(A + E)⊗e pseudo-Jahn–Teller model: bounds on ⟨N⟩

A level |s⟩ (σz = −1) and two degenerate levels |i⟩ (σz = +1) are mixed by two degenerate vibrations aᵢ. Their number of quanta, N = Σaᵢ†aᵢ, has no cut-off, and in units of one quantum
H = N + 0.5σz + 0.2Σᵢ(|s⟩⟨i| + |i⟩⟨s|)(aᵢ + aᵢ†).
Enclose ⟨N⟩ in the lowest of the states that H connects to |s⟩ with no quanta.

Bounds are rounded outwards (lower ones down, upper ones up), and pivots are rounded down. Widths come from the printed numbers.

Rotations and reflections leave one state for each N: (Σaᵢ†²)ʲ on the starting state for N = 2j, and Σaᵢ†|i⟩⟨s| on that for N = 2j+1. Raising an |s⟩ state gives Σaᵢaᵢ† = N + 2 as the squared norm, and lowering it gives N. In this chain d(n) = ⟨n|H|n⟩ and β(n) = ⟨n−1|H|n⟩², counting sites from 0.
d(2j) = 2j − 0.5, β(2j) = 0.04(2j).
d(2j+1) = (2j+1) + 0.5 = 2j + 1.5, β(2j+1) = 0.04(2j+2).
Thus d = −0.5, 1.5, 1.5, 3.5, 3.5, 5.5, 5.5, 7.5, … and β = 0, 0.08, 0.08, 0.16, 0.16, 0.24, 0.24, 0.32, ….

The lowest state is a trial state for H + εN, whose lowest level therefore obeys E(ε) ≤ E(0) + ε⟨N⟩. So E(0) is needed from above, and E(±ε) from below. The state ψ = (50, −7, 1) has Σψ² = 2550 and Σdψ² = −1250 + 73.5 + 1.5 = −1175, and the links subtract 2(350√0.08 + 7√0.08) ≥ 201.94, so ⟨H⟩ ≤ (−1175 − 201.94)/2550 ≤ −0.5399. Its own value of N, (49 + 2)/2550 ≈ 0.0200, is no bound.

For ε = 0.05, d(2j) = 2.1j − 0.5 and d(2j+1) = 2.1j + 1.55. For any weight q > 0, a link can lower the energy by at most qψ(n)² + (β/q)ψ(n−1)², by a completed square. So H ≥ diag R, with R(n) = d(n) − q(n) − β(n+1)/q(n+1) and q(0) = 0. The weights q(2j) = 0.8(2j) and q(2j+1) = 0.8(2j+2) give
R(2j) = 2.1j − 0.5 − 0.8(2j) − 0.05 = 0.5j − 0.55,
R(2j+1) = 2.1j + 1.55 − 0.8(2j+2) − 0.05 = 0.5j − 0.1.
Beyond site 3, R(n) ≥ R(4) = 0.45 ≥ x = −0.5392, so there the pivots of H − x, eliminated inwards by p(n) = d(n) − x − β(n+1)/p(n+1), are at least q(n). From q(4) = 3.2, rounding down:
p(3): 4.1892 − 0.16/3.2 → 4.1392
p(2): 2.1392 − 0.16/4.1392 → 2.1005
p(1): 2.0892 − 0.08/2.1005 → 2.0511
p(0): 0.0392 − 0.08/2.0511 → 0.0001
All are positive, so E(0.05) ≥ −0.5392.

For ε = −0.05, d(2j) = 1.9j − 0.5 and d(2j+1) = 1.9j + 1.45. The same q gives R(2j) = 0.3j − 0.55 and R(2j+1) = 0.3j − 0.2. Beyond site 3, R(n) ≥ R(4) = 0.05 ≥ x = −0.5412, and from q(4) = 3.2:
p(3): 3.8912 − 0.16/3.2 → 3.8412
p(2): 1.9412 − 0.16/3.8412 → 1.8995
p(1): 1.9912 − 0.08/1.8995 → 1.949
p(0): 0.0412 − 0.08/1.949 → 0.0001
So E(−0.05) ≥ −0.5412.

Hence ⟨N⟩ ≥ (−0.5392 + 0.5399)/0.05 = 0.014 and ⟨N⟩ ≤ (−0.5399 + 0.5412)/0.05 = 0.026. With more digits in the energies, and ⟨N⟩ ≈ 0.0204 as the scale:
last site kept | ε | lower | upper | width/⟨N⟩
1 | ±0.1 | 0.009 | 0.031 | 1.1
1 | ±0.01 | −0.08 | 0.12 | 9.8
1 | ±0.001 | −0.95 | 0.99 | 95
3 | ±0.1 | 0.0193 | 0.0216 | 0.11
3 | ±0.01 | 0.02026 | 0.02053 | 0.013
3 | ±0.001 | 0.02019 | 0.02061 | 0.021
5 | ±0.1 | 0.0193 | 0.0216 | 0.11
5 | ±0.01 | 0.02028 | 0.02051 | 0.011
5 | ±0.001 | 0.020384 | 0.020408 | 0.0012

The curvature −E″(0) ≈ 0.022 adds about 0.022|ε| to the width at small ε, while errors in the energies are divided by |ε|. From the row with last site 5 and ε = ±0.001, 0.020384 ≤ ⟨N⟩ ≤ 0.020408.